Freezing one spin at a time: a lower bound for an open chain of 8 sites in the Hubbard model

The eight sites have one orbital each, and the seven bonds are 1–2–…–8. The Hamiltonian is H = −t Σ hᵢⱼ + U Σ nᵢ↑nᵢ↓, where hᵢⱼ = Σσ (c†ᵢσ cⱼσ + h.c.) hops along a bond. Here t = 1 and U = 8, so energies are in units of t.

We bound E₀, the lowest energy of this finite lattice model with six electrons, from below using only 8×8 matrices.

Bounds are rounded outwards (lower ones down, upper ones up), unless marked “about”. Gaps and percentages come from the printed numbers.

The one-electron levels are ±1.879, ±1.532, ±1 and ±0.347, so six free electrons close a shell below a gap of 0.653. Minimizing the one-body part and the interaction separately gives about −8.82. From above, the best determinant found, with Sᶻ = 1, gives −3.611 and a Lanczos vector of spin 0 over 3136 determinants gives E₀ ≤ −4.906, a correlation energy of 1.295.

Every multiplet has a state with three electrons of each spin. Write H = H↑ + H↓, where H↑ has the up spins' one-body terms and half of the interaction. The down electrons don't move in H↑ (a Falicov–Kimball model), so its minimum is found by freezing them on three sites, raising those by 4, and filling the lowest three levels. H↓ has the same minimum. There are 56 patterns, in 28 symmetry classes, and all were bounded in interval arithmetic in <0.01 s. These are the lowest eight and the highest two. A bond is cut if just one of its ends holds a frozen electron.

frozen on | equivalent patterns | bonds cut | moving electrons there | energy ≥
{1, 2, 8} | 2 | 2 | 0.07 | −3.0330
{1, 4, 8} | 2 | 4 | 0.11 | −2.9473
{1, 3, 8} | 2 | 4 | 0.13 | −2.9037
{1, 2, 3} | 2 | 1 | 0.04 | −2.8905
{1, 2, 6} | 2 | 3 | 0.10 | −2.8617
{1, 5, 6} | 2 | 3 | 0.10 | −2.8592
{1, 2, 4} | 2 | 3 | 0.12 | −2.8112
{1, 3, 4} | 2 | 3 | 0.12 | −2.8084
{2, 3, 7} | 2 | 4 | 0.17 | −2.1585
{2, 4, 7} | 2 | 6 | 0.21 | −2.0330

With {1, 2, 8} frozen, the filled levels are −1.764, −1.105 and −0.164, and the next is 0.847. Before rounding, the filled levels add up to the table's first energy, so E₀ ≥ 2×(−3.0330) = −6.0660. That closes 70% of the distance from −8.82 to the upper bound and leaves 90% of the correlation energy.

Nothing yet makes the frozen and the moving electrons share one density, as the two spins do at Sᶻ = 0 in any multiplet. Adding Σ wᵢ(nᵢ↑ − nᵢ↓) to H↑ and subtracting it from H↓ leaves H unchanged, and keeps the halves mirror images. A moving electron now pays wᵢ and a frozen one −wᵢ. The table gives mean densities per spin and site for the pattern above, each rounded on its own, and tuned values of w, with w₁ = 0.

equivalent sites | frozen | moving | trial state | w
1, 8 | 1 | 0.02 | 0.41 | 0
2, 7 | 1/2 | 0.36 | 0.37 | 0.16
3, 6 | 0 | 0.57 | 0.34 | 0.08
4, 5 | 0 | 0.55 | 0.38 | 0.14

lowest patterns now | bonds cut | filled levels' sum ≥ | Σw over the pattern | energy ≥
{1, 2, 5} | 3 | −2.5400 | 0.3 | −2.8400
{1, 2, 3} | 1 | −2.5945 | 0.24 | −2.8345
{3, 4, 5} | 2 | −2.4737 | 0.36 | −2.8337
{1, 2, 4} | 3 | −2.5333 | 0.3 | −2.8333
{1, 2, 8} | 2 | −2.6732 | 0.16 | −2.8332
{1, 4, 5} | 3 | −2.5300 | 0.28 | −2.8100

So E₀ ≥ 2×(−2.8400) = −5.6800, and the gap shrinks by 33%, to 60% of the correlation energy. For other U and electron numbers N the same steps give:

U | N | a lowest pattern at w = 0 | bonds cut | E₀ ≥ | with tuned w | E₀ ≤ (determinant)
−4 | 6 | {2, 4, 7} | 6 | −16.434 | −16.168 | −14.930
0.5 | 6 | {1, 3, 8} | 4 | −8.403 | −8.295 | −8.242
2 | 6 | {1, 3, 8} | 4 | −7.444 | −7.144 | −6.524
4 | 6 | {1, 3, 8} | 4 | −6.637 | −6.316 | −4.840
16 | 6 | {1, 2, 8} | 2 | −5.781 | −5.456 | −3.411
8 | 2 | {1} | 1 | −3.710 | −3.497 | −3.411
8 | 4 | {1, 8} | 2 | −6.279 | −5.859 | −4.758
8 | 8 | {1, 3, 5, 7} | 7 | −3.060 | −3.060 | −1.726
8 | 10 | {2, 3, 4, 5, 6} | 2 | 9.934 | 10.320 | 12.389
8 | 12 | {2, 3, 4, 5, 6, 7} | 2 | 25.721 | 26.141 | 27.242